The Hartree–Fock weight in H₃Se⁺, from energy moments

H₃Se⁺ has three equal bonds from Se, spaced evenly about the z axis at the polar angle ∠HSez, one of them in the yz plane. It has Se–H = 1.49 Å and ∠HSez = 57°. Ĥ is the Coulomb Hamiltonian of 8 electrons (28 more are frozen) in 7 orbitals: 7a₁² 5e⁴ 8a₁² of Hartree–Fock (RHF) in cc-pVDZ, and the 3 virtual combinations closest to the STO-3G space. Its rounded integrals define a finite-basis problem, not the continuum one. Energies are in mEh, with totals counted from E(RHF) = −2401.250 Eh. The Fock levels are 7a₁ −1261 (75% on Se), 5e −840 (52% on Se), 8a₁ −743 (85% on Se), 6e 3 (53% on H) and 9a₁ 136 (61% on H). Percentages are uncertified weights of orbitals on sets of like atoms and, below, of vectors in excitations i → a of the RHF determinant (only the largest are listed).

ψ is the lowest of 260 ¹A′ states (in Cs), with energy E₀. Bound w = |⟨Φ|ψ⟩|², for the RHF determinant Φ, from its Lanczos coefficients a_k (diagonal) and b_k, which encode its energy moments, and a sharp floor under the second level. Bounds are rounded outwards. Widths are taken from the printed bounds; other table entries, intermediate steps and diagnostics use unrounded values.

As exceptions, (V/D)², the share of the variance and the share of the slack come from the printed numbers.

The second ¹A′ level (84% 8a₁ → 6e), rounded down, is β = 385. A verified Cholesky factorization of Ĥ − β plus a rank-one term proves that only ψ lies below it (this step needs the whole matrix, and is not timed below). So w is Φ's whole weight below 385. These are the heaviest excitations in ψ, each with the norm V and mean energy D of its part of ĤΦ, and the first-order weight (V/D)² (all uncertified):
excitation | coupling V | energy D | (V/D)² | weight in ψ
5e² → 6e² | 145 | 1099 | 0.017 | 0.017
5e 8a₁ → 6e 9a₁ | 87 | 1181 | 0.0054 | 0.0068
5e² → 6e 9a₁ | 72 | 1248 | 0.0033 | 0.0039
5e 8a₁ → 6e² | 60 | 966 | 0.0039 | 0.0039
7a₁ 5e → 6e 9a₁ | 84 | 1744 | 0.0023 | 0.0036

Their V² make up 71% of the variance, b₁² = 249.97². With a₁ = 0, Cantelli's inequality gives w ≥ 385²/(385² + 249.97²) ≈ 0.703. Next, a₂ = 1264.03, so the Ritz values are 632.015 ∓ √(632.015² + 249.97²) = −47.64 and 1311.67. As E₀ is below the first, averaging (Ĥ − 1311.67)² in Φ gives w ≤ (249.97² + 1311.67²)/1359.31² ≈ 0.965 (Gauss). For the other side, the pivots of the Lanczos matrix minus β start from d₁ = −385, with d₂ = 1264.03 − 385 + 249.97²/385 = 1041.3. Closing the chain with a* = β + b₂²/d₂ = 385 + 481.33²/1041.3 = 607.5 makes β an eigenvalue, with the levels −63.6, 385 and 1550.1 (Gauss–Radau) and the lowest eigenvector (1, −0.2545, 0.1825). No spectrum with these moments has less weight below β (Chebyshev–Markov–Stieltjes), so w ≥ 1/(1 + 0.2545² + 0.1825²) ≈ 0.910.

Repeating this for 7 steps (0.3 ms to find a_k and b_k), the lowest levels also enclose E₀ (Lehmann, Ritz). The last column uses the uncertified w = 0.95464:
k | a_k | b_k | d_k | a* | E₀ ≥ | E₀ ≤ | w ≥ | w ≤ | width/(1 − w)
1 | 0 | 250 | −385 | 223 | −162.4 | 0 | 0.703 | 1 | 6.5
2 | 1264 | 481 | 1041 | 607 | −63.7 | −47.6 | 0.910 | 0.965 | 1.2
3 | 2090 | 713 | 1482 | 728 | −53.8 | −51.7 | 0.9478 | 0.9570 | 0.20
4 | 2359 | 1003 | 1631 | 1002 | −52.63 | −52.23 | 0.9533 | 0.9555 | 0.049
5 | 2334 | 1113 | 1332 | 1315 | −52.47 | −52.35 | 0.95426 | 0.95498 | 0.016
6 | 2560 | 1091 | 1244 | 1342 | −52.423 | −52.392 | 0.95452 | 0.95476 | 0.0053
7 | 2338 | 833 | 996 | 1081 | −52.4131 | −52.4061 | 0.954603 | 0.954669 | 0.0015

At k = 3, 74% of the slack is in the lower bound, whose spectrum puts 0.016 at 385. The true second level has no weight, and the heaviest excited levels have 0.014 at 961 (33% 5e 8a₁ → 6e²), 0.0060 at 1131 (38% 5e 8a₁ → 6e 9a₁) and 0.0044 at 1180 (34% 5e² → 6e²), uncertified. Lowering β to 166 or 35 would leave w ≥ 0.929 or 0.830. Knowing E₀ = −52.41 would give Eckart's w ≥ 385/437.41 ≈ 0.880, and Gordon's w ≤ 1/(1 + (52.41/249.97)²) ≈ 0.958, and then [0.9479, 0.9553] at k = 2, [0.95384, 0.95482] at k = 3 and [0.95448, 0.95470] at k = 4.

Varying Se–H, with new orbitals each time:
Se–H | b₁ | a₂ | b₂ | β | w ≥ (Cantelli) | w at k = 2 | w later | heaviest excitation
1.30 Å | 243 | 1532 | 511 | 474 | 0.791 | [0.945, 0.977] | [0.9700, 0.9712] at k = 4 | 1.2% 5e² → 6e²
1.49 Å | 250 | 1264 | 481 | 385 | 0.703 | [0.910, 0.965] | [0.9533, 0.9555] at k = 4 | 1.7% 5e² → 6e²
1.70 Å | 258 | 1035 | 482 | 286 | 0.551 | [0.837, 0.948] | [0.9240, 0.9263] at k = 5 | 2.7% 5e² → 6e²
2.00 Å | 268 | 809 | 498 | 151 | 0.241 | [0.626, 0.917] | [0.8528, 0.8570] at k = 6 | 4.9% 5e² → 6e²
2.40 Å | 279 | 639 | 525 | 2 | 5×10⁻⁵ | [0.168, 0.877] | [0.7026, 0.7056] at k = 9 | 9.4% 5e² → 6e²

So w falls at each step from 1.30 Å to 2.40 Å.